The first electron miniband of an InGaAs-based superlattice with six layers in 20 nm

At zero in-plane momentum, an electron's envelope u(z) has H = −(d/dz) p (d/dz) + V, with p = (38.1/m) meV nm² for a relative mass m. These model layers repeat without end:

layer | material | d (nm) | V (meV) | m
1 | In0.52Al0.48As | 1.5 | 520 | 0.075
2 | In0.53Ga0.47As | 5 | 0 | 0.043
3 | In0.52Al0.48As | 1.5 | 520 | 0.075
4 | In0.53Ga0.47As | 6 | 0 | 0.043
5 | In0.52Al0.48As | 2 | 520 | 0.075
6 | In0.53Ga0.47As | 4 | 0 | 0.043

Enclose miniband 1 for all Bloch vectors, in meV.

All bounds are rounded outwards (lower ones down, upper ones up). Widths, gaps and percentages come from the printed bounds.

A free (Neumann) cut lets u jump, so it can only lower the levels. A hard (Dirichlet) one forces u = 0, and can only raise them. Neither leaves any dependence on the Bloch vector. Cutting all six interfaces leaves boxes with levels V + p(jπ/d)², from j = 0 if free and j = 1 if hard. Here p ≈ 508, 886, 508, 886, 508, 886 and pπ²/d² ≈ 2228, 350, 2228, 243, 1253, 547. Rounded outwards, the free levels start 0, 0 and the hard ones 243, 350.

Cutting through the middles of layers 1, 3 and 5 leaves three wells.

between layers | lowest free levels ≥ | lowest hard levels ≤
1 and 3 | 88.0 | 171.2
3 and 5 | 76.4, 332.8 | 124.9, 515.3
5 and 1 | 118.5 | 218.0

Sorted, these put miniband 1 in [76.4, 124.9] and miniband 2 above 88.0, which doesn't separate them.

Each level is certified by a count. A layer's solution with end values u and w gives ⟨H − E⟩ = a(u² + w²) − 2buw, where q = √(|E − V|/p), a = pq cot qd and b = pq/sin qd (hyperbolic if E < V). Adding these forms gives an exact Schur complement, a cyclic matrix in which neighbouring interfaces couple by −b (the last by +b if u is antiperiodic). So the levels below E number Σ ⌊qd/π⌋, over layers with E > V, plus that matrix's negative pivots (Wittrick–Williams).

By Floquet theory the bottom of miniband 1 is the first periodic level. At E = 85.8, with p and q unrounded in the later columns:

layer | E − V | q | qd | a | b
1 | −434.2 | 0.9245 | 1.387 | 532.21 | 250.35
2 | 85.8 | 0.3112 | 1.556 | 4.10 | 275.75
3 | −434.2 | 0.9245 | 1.387 | 532.21 | 250.35
4 | 85.8 | 0.3112 | 1.867 | −84.17 | 288.28
5 | −434.2 | 0.9245 | 1.849 | 493.51 | 151.59
6 | 85.8 | 0.3112 | 1.245 | 93.23 | 291.06

From the interface before layer 1, the diagonal is 625.44, 536.31, 536.31, 448.04, 409.34, 586.74 and the corner entry −291.06. These rounded entries have pivots 625, 436, 362, 275, 107, 2.9, of the same signs as the exact ones, so the count is 0 + 0 = 0 and the bottom is above 85.8.

The top of miniband 1 is the first antiperiodic level. At E = 90.2:

layer | E − V | q | qd | a | b
1 | −429.8 | 0.9198 | 1.380 | 530.449 | 251.073
2 | 90.2 | 0.3191 | 1.595 | −6.931 | 282.789
3 | −429.8 | 0.9198 | 1.380 | 530.449 | 251.073
4 | 90.2 | 0.3191 | 1.914 | −101.141 | 300.252
5 | −429.8 | 0.9198 | 1.840 | 491.467 | 152.319
6 | 90.2 | 0.3191 | 1.276 | 85.765 | 295.427

From the interface before layer 1, the diagonal is 616.214, 523.518, 523.518, 429.308, 390.326, 577.232 and the corner entry 295.427. These rounded entries have pivots 616, 421, 334, 240, 15.3, −15.1, of the same signs as the exact ones, so the count is 0 + 1 = 1 and the top is below 90.2.

Bisecting on the same count gives the levels for each choice of cut:

cut at | bottom ≥ | top ≤ | excess over the last row's width | time
every interface | 0 | 243 | 5486% | –
every barrier | 76.4 | 124.9 | 1015% | 0.2 s
middle of layer 1 only | 84.55 | 91.23 | 54% | 87 ms on average
middle of layer 2 only | 83.8 | 95.6 | 171% | –
middle of layer 3 only | 82.3 | 108.4 | 500% | –
middle of layer 4 only | 83.5 | 111.3 | 539% | –
middle of layer 5 only | 82.6 | 94.8 | 180% | –
middle of layer 6 only | 85.83 | 90.21 | 0.69% | –
no cut | 85.83 | 90.18 | – | 76 ms

The free cut in layer 3 loses about 3.5 at the bottom. Adding γu² just after it and subtracting γu² just before it changes nothing in the uncut crystal, but makes the bound 84.60 at γ = 47, 85.83 at γ = 95 and 76.10 at γ = 190 meV nm. These γ are chosen from the uncut crystal's edge state, as about half, once and twice its p(du/dz)/u ≈ 94.6 there.

With no cut, the bottom is also at most 85.84 and the top at least 90.17, so the width lies in [4.33, 4.35]. Miniband 2 starts in [115.40, 115.41], so the gap above lies in [25.22, 25.24].